# A lower bound that keeps the on-site repulsion, by freezing one spin at a time: 5 electrons in 4 orbitals of the radical [CH2]O[SiH3] with its C–O–Si angle at 180°

The radical CH₅OSi (SMILES [CH2]O[SiH3]), with its C–O–Si angle set to 180°. Bond lengths in Å: Si–H7 1.47. We keep 5 electrons in 4 atom-centred combinations of ROHF/cc-pVDZ orbitals of the doublet, and freeze the other 28. They are 1 = p(O), 2 = sp(Si→H7), 3 = s(H7), 4 = pz(C). Only the Coulomb integrals (pp|qq) are kept, and the mean field of the others is included in h.

H = Σ h_pq E_pq + ½ Σ (pq|rs) (E_pq E_rs − δ_qr E_ps), where E_pq = a†_p↑ a_q↑ + a†_p↓ a_q↓. It is defined by these rounded integrals, in units of 10 millihartree, with h_pq = h_qp and (pq|rs) = (qp|rs) = (rs|pq). Any others are zero.
h11 = −204, h22 = −137, h33 = −148, h44 = −134, h12 = −8, h13 = 4, h14 = −12, h23 = −29, h24 = 1, h34 = −1
(11|11) = 75, (11|22) = 28, (11|33) = 21, (11|44) = 32, (22|22) = 47, (22|33) = 40, (22|44) = 16, (33|33) = 77, (33|44) = 14, (44|44) = 56

Proved bounds are rounded outwards, gaps and percentages come from the printed bounds, and a number after “at most” is rounded up. Means, estimates and other approximate numbers below are rounded one at a time, so a list of them can miss its exact total in the last digit, and one that shows as zero may just be small.

The aim is to bound the lowest energy E of 5 electrons from below, by an argument whose matrices have only one row for each orbital. Write n1 = E_11, T12 = E_12 + E_21 and so on, and |A|² = A†A.

## A trial state

For an upper bound use a Gutzwiller state ψ. Start from the determinant with these molecular orbitals, given as unnormalized combinations of orbitals 1 to 4:
two electrons in each of (20, 2, −1, 6) and (0, 7, 10, 0)
one up electron in (−6, −1, 1, 20)
Expand it in occupations of the original orbitals, and multiply each term by g_p for every doubly occupied p, with g = (0.8, 1, 0.7, 0.75).
Summing exactly over its 20 determinants gives, for the occupations and the main hops,
⟨n1⟩ ≈ 1.89, ⟨n2⟩ ≈ 0.88, ⟨n3⟩ ≈ 1.16, ⟨n4⟩ ≈ 1.07, ⟨T12⟩ ≈ 0.38, ⟨T14⟩ ≈ 0.52, ⟨T23⟩ ≈ 1.92
The one-electron part of H has the mean −887.6162 and the repulsion 312.8662, both rounded up, so E ≤ −574.75.

## Dropping the fluctuations

Measure the charges from round values near their means, δn = n − (1.9, 0.9, 1.1, 1.1), and let W = ½ Σ (pp|qq) δn_p δn_q, summed over all p and q. Then
H − W = −465.905 − 15.5 n1 − 3.4 n2 − 10.5 n3 − 9.8 n4 − 8 T12 + 4 T13 − 12 T14 − 29 T23 + T24 − T34
Call the matrix of this one-electron operator F. Its eigenvalues, rounded down and checked exactly, are −36.55, −25.41, −1.9 and 24.64. The Coulomb matrix (pp|qq) is positive definite, so dropping W and filling the lowest levels gives Onsager's bound, E ≥ −465.905 − 2·36.55 − 2·25.41 − 1.9 = −591.725.

That is about 16.98 below the upper bound, and ⟨W⟩ in ψ accounts for 12.28 of it, because hopping keeps the charges fluctuating:
⟨δn1²⟩ ≈ 0.10, ⟨δn2²⟩ ≈ 0.41, ⟨δn3²⟩ ≈ 0.41, ⟨δn4²⟩ ≈ 0.07

## How much on-site repulsion can be kept

The next argument can handle on-site terms ½ u_p δn_p², so take as much of them out of W as leaves the rest a sum of squares. Then Σ u_p c_p² can't exceed Σ (pp|qq) c_p c_q for any charges c that add up to zero. The tightest limits from moving one charge between two orbitals, along with the tightest for each orbital, are
u1 + u2 ≤ 66, u1 + u4 ≤ 67, u2 + u3 ≤ 44
W is smallest on a pattern of charges near c = (−1, 3, −2, 0), which gives the limit u1 + 9 u2 + 4 u3 ≤ 242.
Each unit of u_p gains about ½ ⟨δn_p²⟩, and the estimates here use unrounded values. Equal values can go up to about 17.2, for an estimated gain of 8.5. By this estimate, it is better to spend where the fluctuation is largest for its coefficient in these limits. Within the limits from every possible c, we maximize a weighted sum of the √(u_p + ū), where ū is the limit for equal values. We try weighting by the fluctuations, and then by how fast each u_p raises the next argument's bound, and keep the u with the higher bound. Tuning numerically gives
u = (16, 11, 29, 42), with an estimated gain of 10.4.
With these values, the rest of W is smallest on a pattern of charges near c = (−1, 2, −2, 1), which gives the limit u1 + 4 u2 + 4 u3 + u4 ≤ 223.
The δn add up to zero, so eliminate δn4 from W′ = W − ½ Σ u_p δn_p² and complete the square in each of the others in turn. The weights are about 4.5, 7.0 and 0.36, all positive, so W′ ≥ 0, and dropping it leaves a Hubbard model.

## Freezing one spin at a time

Let z_p = n_p − 1 and s_pσ = 2 a†_pσ a_pσ − 1, which is ±1. Then ½ u_p z_p² = Δ_p (1 + s_p↑ s_p↓), with Δ = u/4. Following Langer and Mattis, give half of this interaction to each spin. The up electrons then move in a potential ±Δ_p that the down electrons set:
K↑ = Σ M_pq (a†_p↑ a_q↑ − ½ δ_pq), with M_pq = f_pq + δ_pq Δ_p s_p↓,
and likewise for K↓. Off the diagonal, f = F. On it, f_pp = F_pp − u_p z̄_p − μ − v_p, where z̄ = z − δn is roughly the mean of z, and μ is a chemical potential, which is tuned, and usually puts zero between the filled and empty eigenvalues of f, or near a half-filled one. The terms v_p z_p are held back to cancel ones that the squares will produce, so v is adjusted to match those, both before and after the squares are rounded. Take
Δ = (4, 2.75, 7.25, 10.5)
z̄ = (0.9, −0.1, 0.1, 0.1)
μ = −3
v = (−3.2, 0.3, −1.5, −3.5)
Then f has the diagonal (−23.7, 0.4, −8.9, −7.5). The constant gains tr F + Σ Δ + ½ Σ u z̄² + μ Σ z, and becomes −465.905 − 39.2 + 24.5 + 6.89 − 3 = −476.715. So
H ≥ K↑ + K↓ − 476.715 − 3.2 z1 + 0.3 z2 − 1.5 z3 − 3.5 z4

For two vectors χ and φ, let C = Σ χ_p a_p↑ and B = Σ (Mφ)_p a_p↑. The s_p↓ commute with every a_q↑, so B†B + BB† is just |Mφ|², and the terms with six fermion operators cancel between these two squares:
|wC + B|² + |wC† − B†|² = w² |χ|² + |Mφ|² + w ([C†, B] + [B†, C])
If the χ and φ run over dual bases, the commutators add up to 4K↑. Since s² = 1, |Mφ|² = φ·Qφ + 2 Σ Δ_p φ_p (fφ)_p s_p↓, where Q = f² + Δ². So, dividing by 4w and adding the two spins,
K↑ + K↓ ≥ −Σ (w |χ|² + φ·Qφ/w)/2 − Σ r_p z_p, with r_p = Δ_p Σ φ_p (fφ)_p/w,
where the unlabelled sums run over the basis, and each member has its own w > 0. Call the first sum the cost. The lower triangle of Q, rounded, is
1: 802
2: 58, 914
3: 114, 214, 990
4: 362, 118, −61, 313

## Choosing the basis

The simplest choice makes χ = φ each orbital in turn, with w = √Q_pp. The cost is then about 28.3 + 30.2 + 31.5 + 17.7 = 107.7, which would give about −584.4 if the terms in z still cancelled. That wastes the off-diagonal part of Q. Replacing the basis vector φ⁽ᵏ⁾ by φ⁽ᵏ⁾ − x φ⁽ʲ⁾, and χ⁽ʲ⁾ by χ⁽ʲ⁾ + x χ⁽ᵏ⁾, keeps the bases dual. To second order it is best at x = Q_jk/(w_j (w_j + w_k)), where it gains Q_jk²/(2 w_j w_k (w_j + w_k)). These are the pairs with a Q_jk that is not rounded to zero, or the twelve largest if there are more, worked out from the unrounded Q.

| j, k | x | estimated gain |
| --- | --- | --- |
| 1, 2 | 0.04 | 0.03 |
| 1, 3 | 0.07 | 0.12 |
| 1, 4 | 0.28 | 2.85 |
| 2, 3 | 0.11 | 0.39 |
| 2, 4 | 0.08 | 0.27 |
| 3, 4 | −0.04 | 0.07 |

No basis can bring the cost below the trace of √Q, which is about 102.9. That is reached when Σ w χχᵀ = √Q, so take the χ from completing squares in √Q, which to first order gives the x above. We choose the basis before the last adjustment of v, and so with a Q slightly different from the one shown. The dual vectors φ form a triangular matrix. Round it to one decimal, move entries below its diagonal by 0.1 where that lowers the cost, and drop those that gain almost nothing. The χ are then the exact duals of the φ, and are shown rounded. Each w is near √(φ·Qφ/|χ|²), and each cost (w |χ|² + φ·Qφ/w)/2 is rounded up.

| φ | χ | φ·Qφ | w | cost |
| --- | --- | --- | --- | --- |
| (1, 0, 0, 0) | (1, 0, 0.1, 0.29) | 801.7 | 27 | 29.62 |
| (0, 1, 0, 0) | (0, 1, 0.1, 0.09) | 914 | 30 | 30.51 |
| (−0.1, −0.1, 1, 0) | (0, 0, 1, −0.1) | 942.7 | 31 | 30.86 |
| (−0.3, −0.1, 0.1, 1) | (0, 0, 0, 1) | 143 | 12 | 11.96 |

They give r ≈ (−3.235, 0.277, −1.508, −3.588). Since |z_p| ≤ 1, what is left of Σ (v_p − r_p) z_p is at least −0.16. Hence
E ≥ −476.715 − 29.62 − 30.51 − 30.86 − 11.96 − 0.16 = −579.825
which closes 70% of the gap between Onsager's bound and the upper bound.

## Where the slack is

The lower bound is at most 5.08 below the upper bound. Evaluating each nonnegative part in ψ shows where that slack lies.

| part | slack |
| --- | --- |
| W′, the repulsion that was dropped | 1.88 |
| the squares of the first row | 1.03 |
| the squares of the second row | 0.25 |
| the squares of the third row | 0.19 |
| the squares of the fourth row | 1.50 |
| rounding, and the leftover terms in z | 0.21 |
| rounding of the total and of the rows above | 0.02 |

## Result

So, rounding outwards, −579.83 ≤ E ≤ −574.75 is proved for this Hamiltonian. The window is 5.08 wide (about 51 millihartree). Diagonalizing in floating point gives E ≈ −574.84, which isn't part of the proof.

# The same method for 6 electrons in 5 orbitals of dimethylformamide with its N–C3 bond stretched to 1.65 Å

Dimethylformamide (C₃H₇NO, SMILES CN(C)C=O, with its heavy atoms numbered from the left), with its N–C3 bond stretched from 1.44 to 1.65 Å. Bond lengths in Å: N–C4 1.34; C4–O 1.21. We keep 6 electrons in 5 atom-centred combinations of RHF/6-31G orbitals, and freeze the other 34. They are 1 = sp(N→C3), 2 = sp(C3→N), 3 = p(C4), 4 = p(O), 5 = p(N). Only the Coulomb integrals (pp|qq) and the larger exchange integrals (pq|pq) are kept, and the mean field of the others is included in h.

H = Σ h_pq E_pq + ½ Σ (pq|rs) (E_pq E_rs − δ_qr E_ps), where E_pq = a†_p↑ a_q↑ + a†_p↓ a_q↓. It is defined by these rounded integrals, in units of 10 millihartree, with h_pq = h_qp and (pq|rs) = (qp|rs) = (rs|pq). Any others are zero.
h11 = −289, h22 = −194, h33 = −200, h44 = −198, h55 = −262, h12 = −33, h34 = −17, h35 = −15, h45 = 2
(11|11) = 89, (11|22) = 45, (11|33) = 32, (11|44) = 22, (11|55) = 68, (22|22) = 71, (22|33) = 22, (22|44) = 19, (22|55) = 35, (33|33) = 64, (33|44) = 37, (33|55) = 34, (44|44) = 81, (44|55) = 22, (55|55) = 69
(15|15) = 7

The aim is to bound the lowest energy E of 6 electrons from below, by an argument whose matrices have only one row for each orbital.

## A trial state

For an upper bound use a Gutzwiller state ψ. Start from the determinant with these molecular orbitals, given as unnormalized combinations of orbitals 1 to 5:
two electrons in each of (4, 3, 0, 0, 0), (0, 0, 8, 20, −1) and (0, 0, 5, −2, 20)
Expand it in occupations of the original orbitals, and multiply each term by g_p for every doubly occupied p, with g = (0.75, 0.8, 0.9, 0.5, 0.6).
Summing exactly over its 36 determinants gives, for the occupations and the main hops,
⟨n1⟩ ≈ 1.19, ⟨n2⟩ ≈ 0.81, ⟨n3⟩ ≈ 0.81, ⟨n4⟩ ≈ 1.43, ⟨n5⟩ ≈ 1.76, ⟨T12⟩ ≈ 1.90, ⟨T15⟩ ≈ 0.00, ⟨T34⟩ ≈ 1.57, ⟨T35⟩ ≈ 1.05
The one-electron part of H has the mean −1514.145 and the repulsion 579.795, both rounded up, so E ≤ −934.35.

## Dropping the fluctuations

Measure the charges from round values near their means, δn = n − (1.2, 0.8, 0.8, 1.4, 1.8), and let W = ½ Σ (pp|qq) δn_p δn_q, summed over all p and q. Each exchange integral contributes ½ (pq|pq)(T_pq² − n_p − n_q) to H. Centre its square in the same way, and let
X = 3.5 T15²
Then
H − W − X = −787.8 − 15.4 n1 − 11.5 n2 − 11.8 n3 − 14.3 n4 − 8.2 n5 − 33 T12 − 17 T34 − 15 T35 + 2 T45
Its eigenvalues, rounded down and checked exactly, are −46.51, −33.67, −12.84, 12.19 and 19.6. The Coulomb matrix (pp|qq) is positive definite, so dropping W and X and filling the lowest levels gives Onsager's bound, E ≥ −787.8 − 2·46.51 − 2·33.67 − 2·12.84 = −973.84.

That is about 39.49 below the upper bound, and ⟨W⟩ in ψ accounts for 29.22 of it, because hopping keeps the charges fluctuating:
⟨δn1²⟩ ≈ 0.37, ⟨δn2²⟩ ≈ 0.37, ⟨δn3²⟩ ≈ 0.39, ⟨δn4²⟩ ≈ 0.31, ⟨δn5²⟩ ≈ 0.19

## How much on-site repulsion can be kept

The next argument can handle on-site terms ½ u_p δn_p², so take as much of them out of W as leaves the rest a sum of squares. Then Σ u_p c_p² can't exceed Σ (pp|qq) c_p c_q for any charges c that add up to zero. The tightest limits from moving one charge between two orbitals, along with the tightest for each orbital, are
u1 + u2 ≤ 70, u1 + u5 ≤ 22, u2 + u5 ≤ 70, u3 + u4 ≤ 71, u3 + u5 ≤ 65
W is smallest on a pattern of charges near c = (−3, 0, −1, 0, 4), which gives the limit 9 u1 + u3 + 16 u5 ≤ 257.
Equal values can go up to about 9.6, for an estimated gain of 7.8. Tuning numerically gives
u = (6, 46, 22, 43, 8), with an estimated gain of 21.2.
With these values, the rest of W is smallest on a pattern of charges near c = (0, 1, 2, −2, −1), which gives the limit u2 + 4 u3 + 4 u4 + u5 ≤ 318.
The δn add up to zero, so eliminate δn5 from W′ = W − ½ Σ u_p δn_p² and complete the square in each of the others in turn. The weights are about 4.0, 7.4, 2.3 and 0.45, all positive, so W′ ≥ 0, and dropping it leaves a Hubbard model.

## Freezing one spin at a time

Take
Δ = (1.5, 11.5, 5.5, 10.75, 2)
z̄ = (0.2, −0.2, −0.2, 0.4, 0.8)
μ = −3
v = (−0.3, 1.9, 0.8, −6.9, −0.9)
Then f has the diagonal (−13.3, −1.2, −5.2, −21.6, −10.7). The constant gains tr F + Σ Δ + ½ Σ u z̄² + μ Σ z, and becomes −787.8 − 61.2 + 31.25 + 7.48 − 3 = −813.27. So
H ≥ K↑ + K↓ − 813.27 − 0.3 z1 + 1.9 z2 + 0.8 z3 − 6.9 z4 − 0.9 z5

The lower triangle of Q, rounded, is
1: 1268
2: 479, 1223
3: 0, 0, 571
4: 0, 0, 426, 875
5: 0, 0, 205, 190, 347

## Choosing the basis

The simplest choice makes χ = φ each orbital in turn, with w = √Q_pp. The cost is then about 35.6 + 35.0 + 23.9 + 29.6 + 18.6 = 142.7, which would give about −956.0 if the terms in z still cancelled. That wastes the off-diagonal part of Q. These are the pairs with a Q_jk that is not rounded to zero, or the twelve largest if there are more, worked out from the unrounded Q.

| j, k | x | estimated gain |
| --- | --- | --- |
| 1, 2 | 0.19 | 1.30 |
| 3, 4 | 0.33 | 2.39 |
| 3, 5 | 0.20 | 1.10 |
| 4, 5 | 0.13 | 0.68 |

No basis can bring the cost below the trace of √Q, which is about 137.2. That is reached when Σ w χχᵀ = √Q, so take the χ from completing squares in √Q, which to first order gives the x above.

| φ | χ | φ·Qφ | w | cost |
| --- | --- | --- | --- | --- |
| (1, 0, 0, 0, 0) | (1, 0.2, 0, 0, 0) | 1268 | 35 | 36.32 |
| (−0.2, 1, 0, 0, 0) | (0, 1, 0, 0, 0) | 1082 | 33 | 32.9 |
| (0, 0, 1, 0, 0) | (0, 0, 1, 0.4, 0.24) | 571 | 22 | 26.38 |
| (0, 0, −0.4, 1, 0) | (0, 0, 0, 1, 0.1) | 626 | 25 | 25.15 |
| (0, 0, −0.2, −0.1, 1) | (0, 0, 0, 0, 1) | 276.2 | 17 | 16.63 |

They give r ≈ (−0.294, 1.882, 0.806, −6.842, −0.929). Since |z_p| ≤ 1, what is left of Σ (v_p − r_p) z_p is at least −0.12. Hence
E ≥ −813.27 − 36.32 − 32.9 − 26.38 − 25.15 − 16.63 − 0.12 = −950.77
which closes 58% of the gap between Onsager's bound and the upper bound.

## Where the slack is

The lower bound is at most 16.42 below the upper bound.

| part | slack |
| --- | --- |
| W′, the repulsion that was dropped | 8.01 |
| X, the exchange squares | 2.99 |
| the squares of the first row | 0.76 |
| the squares of the second row | 0.40 |
| the squares of the third row | 0.52 |
| the squares of the fourth row | 1.76 |
| the squares of the fifth row | 1.84 |
| rounding, and the leftover terms in z | 0.14 |

## Result

So −950.77 ≤ E ≤ −934.35 is proved for this Hamiltonian. The window is 16.42 wide (about 164 millihartree). Diagonalizing in floating point gives E ≈ −934.76, which isn't part of the proof.

# The same method for H₆⁻ on a square lattice with spacing 1.75 Å

H₆⁻, on the sites (0,1), (1,0), (1,1), (2,0), (2,1), (3,0) of a square lattice with spacing 1.75 Å. We keep all 7 electrons, in 6 atom-centred combinations of ROHF/STO-6G orbitals of the doublet. They are 1 = s(H1), 2 = s(H2), 3 = s(H3), 4 = s(H4), 5 = s(H5), 6 = s(H6). Only the Coulomb integrals (pp|qq) are kept, and the mean field of the others is included in h.

H = Σ h_pq E_pq + ½ Σ (pq|rs) (E_pq E_rs − δ_qr E_ps), where E_pq = a†_p↑ a_q↑ + a†_p↓ a_q↓. It is defined by these rounded integrals, in millihartree, with h_pq = h_qp and (pq|rs) = (qp|rs) = (rs|pq). Any others are zero.
h11 = −1364, h22 = −1633, h33 = −1705, h44 = −1705, h55 = −1633, h66 = −1364, h12 = −17, h13 = −88, h14 = 4, h15 = 12, h16 = −1, h23 = −85, h24 = −88, h25 = −4, h26 = 12, h34 = −5, h35 = −88, h36 = 4, h45 = −85, h46 = −88, h56 = −17
(11|11) = 786, (11|22) = 212, (11|33) = 297, (11|44) = 134, (11|55) = 150, (11|66) = 95, (22|22) = 796, (22|33) = 296, (22|44) = 297, (22|55) = 210, (22|66) = 150, (33|33) = 806, (33|44) = 211, (33|55) = 297, (33|66) = 134, (44|44) = 806, (44|55) = 296, (44|66) = 297, (55|55) = 796, (55|66) = 212, (66|66) = 786

The aim is to bound the lowest energy E of 7 electrons from below, by an argument whose matrices have only one row for each orbital.

## A trial state

For an upper bound use a Gutzwiller state ψ. Start from the determinant with these molecular orbitals, given as unnormalized combinations of orbitals 1 to 6:
two electrons in each of (9, 20, 3, 10, −4, 5), (5, −4, 10, 3, 20, 9) and (20, 0, 9, −9, 0, −20)
one up electron in (20, −13, −5, −5, −13, 20)
Expand it in occupations of the original orbitals, and multiply each term by g_p for every doubly occupied p, with g = (0.2, 0.3, 0.5, 0.5, 0.3, 0.2).
Summing exactly over its 300 determinants gives, for the occupations and the main hops,
⟨n1⟩ ≈ 1.15, ⟨n2⟩ ≈ 1.26, ⟨n3⟩ ≈ 1.10, ⟨n4⟩ ≈ 1.10, ⟨n5⟩ ≈ 1.26, ⟨n6⟩ ≈ 1.15, ⟨T13⟩ ≈ 0.85, ⟨T23⟩ ≈ 0.31, ⟨T24⟩ ≈ 1.11, ⟨T35⟩ ≈ 1.11, ⟨T45⟩ ≈ 0.31, ⟨T46⟩ ≈ 0.85
The one-electron part of H has the mean −11391.0 and the repulsion 5299.1, both rounded up, so E ≤ −6091.9.

## Dropping the fluctuations

Measure the charges from round values near their means, δn = n − (1.1, 1.3, 1.1, 1.1, 1.3, 1.1), and let W = ½ Σ (pp|qq) δn_p δn_q, summed over all p and q. Then
H − W = −7771.04 + 156.8 n1 + 327.3 n2 + 255.7 n3 + 255.7 n4 + 327.3 n5 + 156.8 n6 − 17 T12 − 88 T13 + 4 T14 + 12 T15 − T16 − 85 T23 − 88 T24 − 4 T25 + 12 T26 − 5 T34 − 88 T35 + 4 T36 − 85 T45 − 88 T46 − 17 T56
Its eigenvalues, rounded down and checked exactly, are 58.8, 101.4, 199.2, 304.5, 343.8 and 471.7. The Coulomb matrix (pp|qq) is positive definite, so dropping W and filling the lowest levels gives Onsager's bound, E ≥ −7771.04 + 2·58.8 + 2·101.4 + 2·199.2 + 304.5 = −6747.74.

That is about 655.8 below the upper bound, and ⟨W⟩ in ψ accounts for 353.8 of it, because hopping keeps the charges fluctuating:
⟨δn1²⟩ ≈ 0.16, ⟨δn2²⟩ ≈ 0.24, ⟨δn3²⟩ ≈ 0.24, ⟨δn4²⟩ ≈ 0.24, ⟨δn5²⟩ ≈ 0.24, ⟨δn6²⟩ ≈ 0.16

## How much on-site repulsion can be kept

The next argument can handle on-site terms ½ u_p δn_p², so take as much of them out of W as leaves the rest a sum of squares. Then Σ u_p c_p² can't exceed Σ (pp|qq) c_p c_q for any charges c that add up to zero. The tightest limits from moving one charge between two orbitals, along with the tightest for each orbital, are
u1 + u3 ≤ 998, u2 + u3 ≤ 1010, u2 + u4 ≤ 1008, u3 + u5 ≤ 1008, u4 + u6 ≤ 998
W is smallest on a pattern of charges near c = (−1, −3, 4, 4, −3, −1), which gives the limit u1 + 9 u2 + 16 u3 + 16 u4 + 9 u5 + u6 ≤ 21398.
Equal values can go up to about 411, for an estimated gain of 265. Tuning numerically gives
u = (536, 444, 384, 384, 444, 536), with an estimated gain of 286.
With these values, the rest of W is smallest on a pattern of charges near c = (0, −1, 1, 1, −1, 0), which gives the limit u2 + u3 + u4 + u5 ≤ 1674.
The δn add up to zero, so eliminate δn6 from W′ = W − ½ Σ u_p δn_p² and complete the square in each of the others in turn. The weights are about 155, 75, 34, 0.94 and 1.4, all positive, so W′ ≥ 0, and dropping it leaves a Hubbard model.

## Freezing one spin at a time

Take
Δ = (134, 111, 96, 96, 111, 134)
z̄ = (0.1, 0.3, 0.1, 0.1, 0.3, 0.1)
μ = 261
v = (−60.8, −21.9, −6.7, −4.7, −24.9, −59.8)
Then f has the diagonal (−97, −45, −37, −39, −42, −98). The constant gains tr F + Σ Δ + ½ Σ u z̄² + μ Σ z, and becomes −7771.04 + 1479.6 + 682 + 49.16 + 261 = −5299.28. So
H ≥ K↑ + K↓ − 5299.28 − 60.8 z1 − 21.9 z2 − 6.7 z3 − 4.7 z4 − 24.9 z5 − 59.8 z6

The lower triangle of Q, rounded, is
1: 35559
2: 9482, 29764
3: 12157, 9306, 33339
4: 460, 7033, 14636, 33491
5: 5821, 14900, 6593, 9221, 29503
6: −917, 5773, 464, 12421, 9448, 35754

## Choosing the basis

The simplest choice makes χ = φ each orbital in turn, with w = √Q_pp. The cost is then about 189 + 173 + 183 + 183 + 172 + 189 = 1089, which would give about −6388 if the terms in z still cancelled. That wastes the off-diagonal part of Q. These are the pairs with a Q_jk that is not rounded to zero, or the twelve largest if there are more, worked out from the unrounded Q.

| j, k | x | estimated gain |
| --- | --- | --- |
| 1, 2 | 0.14 | 3.8 |
| 1, 3 | 0.17 | 5.8 |
| 1, 5 | 0.09 | 1.5 |
| 2, 3 | 0.15 | 3.9 |
| 2, 4 | 0.11 | 2.2 |
| 2, 5 | 0.25 | 10.9 |
| 2, 6 | 0.09 | 1.4 |
| 3, 4 | 0.22 | 8.8 |
| 3, 5 | 0.10 | 2.0 |
| 4, 5 | 0.14 | 3.8 |
| 4, 6 | 0.18 | 6.0 |
| 5, 6 | 0.15 | 3.8 |

No basis can bring the cost below the trace of √Q, which is about 1039. That is reached when Σ w χχᵀ = √Q, so take the χ from completing squares in √Q, which to first order gives the x above.

| φ | χ | φ·Qφ | w | cost |
| --- | --- | --- | --- | --- |
| (1, 0, 0, 0, 0, 0) | (1, 0.1, 0.21, −0.048, 0.115, −0.019) | 35559 | 182 | 195.1 |
| (−0.1, 1, 0, 0, 0, 0) | (0, 1, 0.1, 0.12, 0.212, 0.035) | 28223 | 162 | 173.9 |
| (−0.2, −0.1, 1, 0, 0, 0) | (0, 0, 1, 0.2, 0.02, −0.06) | 28714 | 166 | 173.2 |
| (0.1, −0.1, −0.2, 1, 0, 0) | (0, 0, 0, 1, 0.1, 0.21) | 28005 | 163 | 171.9 |
| (−0.1, −0.2, 0, −0.1, 1, 0) | (0, 0, 0, 0, 1, 0.1) | 23085 | 151 | 152.7 |
| (0, 0, 0.1, −0.2, −0.1, 1) | (0, 0, 0, 0, 0, 1) | 30608 | 175 | 175 |

They give r ≈ (−61.1, −22.1, −6.0, −5.0, −24.6, −60.0). Since |z_p| ≤ 1, what is left of Σ (v_p − r_p) z_p is at least −2. Hence
E ≥ −5299.28 − 195.1 − 173.9 − 173.2 − 171.9 − 152.7 − 175 − 2 = −6343.08
which closes 62% of the gap between Onsager's bound and the upper bound.

## Where the slack is

The lower bound is at most 251.2 below the upper bound.

| part | slack |
| --- | --- |
| W′, the repulsion that was dropped | 67.4 |
| the squares of the first row | 31.1 |
| the squares of the second row | 33.1 |
| the squares of the third row | 21.4 |
| the squares of the fourth row | 22.6 |
| the squares of the fifth row | 41.8 |
| the squares of the sixth row | 31.4 |
| rounding, and the leftover terms in z | 2.3 |
| rounding of the total and of the rows above | 0.1 |

## Result

So, rounding outwards, −6343.1 ≤ E ≤ −6091.9 is proved for this Hamiltonian. The window is 251.2 millihartree wide. Diagonalizing in floating point gives E ≈ −6115.9, which isn't part of the proof.